Casimir bounds for Cu₁₄ as a 14-site fragment of the honeycomb lattice

All 14 sites are Cu²⁺ (s = 1/2). H = Σ J Sᵢ·Sⱼ over 16 bonds (model values, cm⁻¹):
J = 60 on 1–2, 3–4, 5–9, 6–10, 7–11, 8–12, 9–10, 11–12, 13–14
J = 30 on 6–7
J = 10 on 1–5, 2–6, 3–7, 4–8, 10–13, 11–14
Bound E₀, the lowest of its 16,384 energies, by splitting H into solvable pieces.

Bounds are rounded outwards (lower ones down, upper ones up). Gaps, the slack and its shares come from the printed numbers.

If H is a sum of pieces, E₀ is at least the sum of their lowest eigenvalues. S(A) sums the spins on the sites A, so S(A)² = Σ s(s+1) + 2Σ Sᵢ·Sⱼ. Two such spins of sizes a and b, coupled to c (written a ⊗ b → c), have S(A)·S(B) = [c(c+1) − a(a+1) − b(b+1)]/2. Images are under (1 4)(2 3)(5 8)(6 7)(9 12)(10 11)(13 14).

Minimizing each bond, E₀ ≥ −9×60×(1/2)×(1/2 + 1) − 6×10×(1/2)×(1/2 + 1) − 30×(1/2)×(1/2 + 1) = −472.5. That would need S₆·S(2,7,10) = −3×0.75 = −2.25, below its minimum −1.25.

A star is a site with some of its neighbours. A linear program shares the couplings among stars:
  10 S₆·S(2,7,10) ≥ −10×(1/2)×(3/2 + 1) = −12.5; likewise S₇·S(3,6,11)
  10 S₁·S(2,5) ≥ −10×(1/2)×(1 + 1) = −10; likewise S₄·S(3,8)
  5 S₆·S(7,10) ≥ −5×(1/2)×(1 + 1) = −5; likewise S₇·S(6,11)
  60 S₉·S(5,10) ≥ −60×(1/2)×(1 + 1) = −60; likewise S₁₂·S(8,11)
  10 S₁₃·S(10,14) ≥ −10×(1/2)×(1 + 1) = −10; likewise S₁₄·S(11,13)
  50 S₁·S₂ ≥ −50×(1/2)×(1/2 + 1) = −37.5; likewise S₃·S₄
  45 S₆·S₁₀ ≥ −45×(1/2)×(1/2 + 1) = −33.75; likewise S₇·S₁₁
  40 S₁₃·S₁₄ ≥ −40×(1/2)×(1/2 + 1) = −30
Pairs in several pieces get their full J: 50 + 10 = 60 on 1–2; 2×10 + 2×5 = 30 on 6–7; 45 + 10 + 5 = 60 on 6–10; 40 + 2×10 = 60 on 13–14 (and pairs equivalent by symmetry). So E₀ ≥ −2×12.5 − 2×10 − 2×5 − 2×60 − 2×10 − 2×37.5 − 2×33.75 − 30 = −367.5.

Any state's mean energy bounds E₀ from above. A collinear state with 2, 4, 5, 7, 10, 12, 14 down satisfies every bond and gives −9×15 − 7.5 − 6×2.5 = −157.5. In a coupled state Sᵢ acts as gᵢS(A) (projection theorem), with g = 1 at first. Joining A to B adds the energy K times the product S(A)·S(B), where K = Σ J gᵢgⱼ over the bonds between them:
  S₅ with S₉, 1/2 ⊗ 1/2 → 0: product (0 − 0.75 − 0.75)/2 = −0.75, K = 60, energy −45.
  S₆ with S₁₀, 1/2 ⊗ 1/2 → 0: product (0 − 0.75 − 0.75)/2 = −0.75, K = 60, energy −45.
  S₃ with S₄, 1/2 ⊗ 1/2 → 0: product (0 − 0.75 − 0.75)/2 = −0.75, K = 60, energy −45.
  S₇ with S₁₁, 1/2 ⊗ 1/2 → 0: product (0 − 0.75 − 0.75)/2 = −0.75, K = 60, energy −45.
  S₁ with S₂, 1/2 ⊗ 1/2 → 0: product (0 − 0.75 − 0.75)/2 = −0.75, K = 60, energy −45.
  S₁₃ with S₁₄, 1/2 ⊗ 1/2 → 0: product (0 − 0.75 − 0.75)/2 = −0.75, K = 60, energy −45.
  S₈ with S₁₂, 1/2 ⊗ 1/2 → 0: product (0 − 0.75 − 0.75)/2 = −0.75, K = 60, energy −45.
So E₀ ≤ −7×45 = −315, with S = 0.

method | certified E₀ | relative gap to −332.305
16 bonds | ≥ −472.50 | 42%
+ 26 stars | ≥ −367.50 | 11%
+ mixtures of S(A)², S(B)², S(A)·S(B) on pairs, ≤ 6 connected sites, stars or bicliques (0.2 s) | ≥ −367.50 | 11%
SDP, ⟨O†O⟩ ≥ 0 for O linear in the spins (49 moments, <0.1 s) | ≥ −472.51 | 42%
SDP, O quadratic (1582 moments, 2 s) | ≥ −332.339 | 0.010%
collinear | ≤ −157.50 | 53%
coupled | ≤ −315.00 | 5.2%
diagonalization (blocks ≤ 1001, 0.7 s) | −332.306 to −332.305 | 0

Uncertified ⟨Sᵢ·Sⱼ⟩, averaged over images, in the ground state (coupled state in brackets): −0.744 (−0.750) on 1–2, −0.056 (0.000) on 1–5, −0.055 (0.000) on 2–6, −0.674 (−0.750) on 5–9, −0.139 (0.000) on 6–7, −0.656 (−0.750) on 6–10, −0.261 (0.000) on 9–10, −0.040 (0.000) on 10–13, −0.746 (−0.750) on 13–14. The last split's slack, −332.305 + 367.5 = 35.195, divides among its pieces by how far their means in that state (from unrounded correlations) exceed their minima:
piece | mean | minimum | share with images
45 S₆·S₁₀ | −29.5 | −33.75 | 24%
10 S₆·S(2,7,10) | −8.5 | −12.5 | 23%
60 S₉·S(5,10) | −56.15 | −60 | 22%
10 S₁₃·S(10,14) | −7.86 | −10 | 12%
10 S₁·S(2,5) | −8.0 | −10 | 11%
5 S₆·S(7,10) | −4.0 | −5 | 6%
50 S₁·S₂ | −37.21 | −37.5 | 2%
40 S₁₃·S₁₄ | −29.85 | −30 | <0.5%

Diagonalization finds S = 0 for the ground state. It puts other total spins, led by 1, above −300.19, so at least 32.115 cm⁻¹ higher.